Rydberg blockade on a king's graph with vacancies (13 atoms), at detuning Δ = 3

13 atoms sit on a square grid of spacing 1 (dots are empty):
  1  2  3  4  5
  .  6  7  8  9
 10 11  . 12 13
A radius of 1.6 blockades 28 pairs. No such pair may be doubly excited. In units of half the Rabi frequency, H = −Σ σˣᵢ − Δk on the allowed configurations, where k counts excited atoms and Δ = 3. Bound the lowest energy E₀.

Bounds, including those on Hψ/ψ, ⟨k⟩ and the cliques' levels, are rounded outwards (lower ones down, upper ones up). Widths come from the printed bounds.

Keeping the blockade only inside the cliques {1}, {2,3,6,7}, {4,5,8,9}, {10,11}, {12,13} enlarges the space, which can only lower the energy. Each clique is then a superatom whose drive grows as √size, with lowest level −(3 + √(9 + 4×4))/2 = −4, −(3 + √(9 + 4×2))/2 > −3.562 and −(3 + √(9 + 4×1))/2 > −3.303, so E₀ ≥ −2×4 − 2×3.562 − 3.303 = −18.427.

Off-diagonal elements are ≤ 0, so E₀ ≥ min Hψ/ψ for any ψ > 0 (Barta). The N(k) configurations with k excitations leave at most F(k) atoms free to be excited. Take ψ = 1.4ᵏ. Then Hψ/ψ (last column) is lowest for an excited set that leaves the most free:
k | N | such a set | its free atoms | F | −k/1.4 − 3k − 1.4F ≥
0 | 1 | {} | {1…13} | 13 | −18.2
1 | 13 | {1} | {3,4,5,7…13} | 10 | −17.72
2 | 50 | {1,10} | {3,4,5,7,8,9,12,13} | 8 | −18.63
3 | 68 | {1,3,5} | {10,11,12,13} | 4 | −16.75
4 | 35 | {1,3,5,10} | {12,13} | 2 | −17.66
5 | 5 | {1,3,5,10,12} | {} | 0 | −18.58
So this ψ gives E₀ ≥ −18.63. From above, ψ = 3.7ᵏ weights the rows by N×13.69ᵏ, mostly k = 3 (4.6%), k = 4 (32.2%) and k = 5 (63.0%). The unrounded weights give ⟨k⟩ ≥ 4.579, so E₀ ≤ −(3 + 2/3.7)⟨k⟩ ≤ −16.21.

Now let ψ be any function of k. Barta gives E₀ ≥ −17.89 if every ratio r(k) = ψ(k+1)/ψ(k) has F(k)r(k) ≤ 17.89 − 3k − k/r(k−1). Rounding each down:
  r(0) = 17.89/13 → 1.376
  r(1) = (17.89 − 3 − 1/1.376)/10 → 1.416
  r(2) = (17.89 − 6 − 2/1.416)/8 → 1.309
  r(3) = (17.89 − 9 − 3/1.309)/4 → 1.649
  r(4) = (17.89 − 12 − 4/1.649)/2 → 1.732
and finally 17.89 − 15 − 5/1.732 ≈ 0.0032 ≥ 0. This is a tridiagonal eigenproblem with squared off-diagonals (k+1)F(k) = 13, 20, 24, 16, 10. Rayleigh's upper bound replaces F(k) by its mean (k+1)N(k+1)/N(k), giving 13, 2²×50/13 ≈ 15.4, 3²×68/50 ≈ 12.2, 4²×35/68 ≈ 8.24, 5²×5/35 ≈ 3.57.

Or each excited atom brings its own factor:
atoms | neighbours | factor | true occupation ≈
1 | 1: {2,6} | 2.71 | 0.91
10 | 10: {6,11} | 1.78 | 0.53
5 | 5: {4,8,9} | 2.52 | 0.91
11 | 11: {6,7,10} | 1.78 | 0.34
13 | 13: {8,9,12} | 1.78 | 0.53
2 | 2: {1,3,6,7} | 0.48 | 0.001
12 | 12: {7,8,9,13} | 1.78 | 0.34
3 | 3: {2,4,6,7,8} | 1.78 | 0.82
4 | 4: {3,5,7,8,9} | 0.45 | 0.001
9 | 9: {4,5,8,12,13} | 0.25 | 0.001
6 | 6: {1,2,3,7,10,11} | 0.18 | <0.0001
7 | 7: {2,3,4,6,8,11,12} | 1.78 | 0.07
8 | 8: {3,4,5,7,9,12,13} | 0.17 | <0.0001
Of the 172 configurations, none is worse than the first of these three:
  {2,8,11} excited, none free: −9 − 1/0.48 − 1/0.17 − 1/1.78 ≥ −17.528
  {2,8,10} excited, none free: −9 − 1/0.48 − 1/0.17 − 1/1.78 ≥ −17.528
  {2,8} excited, {10,11} free: −6 − 1/0.48 − 1/0.17 − 2×1.78 ≥ −17.526
So E₀ ≥ −17.528, against −18.63 with one factor.

Barta's and Rayleigh's bounds, each optimized separately, with parameters counted after symmetry and widths relative to the 2.0845 that driving provably gains below −15:
  ψ(k), from the two tridiagonal eigenvalues (5 parameters): [−17.8880, −16.2513], 79%
  a factor per excited atom (13 parameters): [−17.4495, −17.0678], 18%
  × a function of k (17 parameters): [−17.3454, −17.0680], 13%
  × a factor per free atom (26 parameters, 0.1 s): [−17.1440, −17.0828], 2.9%
  × pair factors at distance 2 in the blockade graph (49 parameters, 0.2 s): [−17.1095, −17.0838], 1.2%
  eigenvector (all 172 configurations): [−17.0846, −17.0845]

Eigenvectors also give E₀ ≥ −15.9807 at Δ = 2.75 and −18.2052 at 3.25. By concavity in Δ, the ground state's ⟨k⟩ lies between 4(17.0845 − 15.9807) = 4.4152 and 4(18.2052 − 17.0845) = 4.4828. So a measurement finds one of the 5 maximum independent sets with probability ≥ ⟨k⟩ − 4 ≥ 0.4152 (numerically 0.56).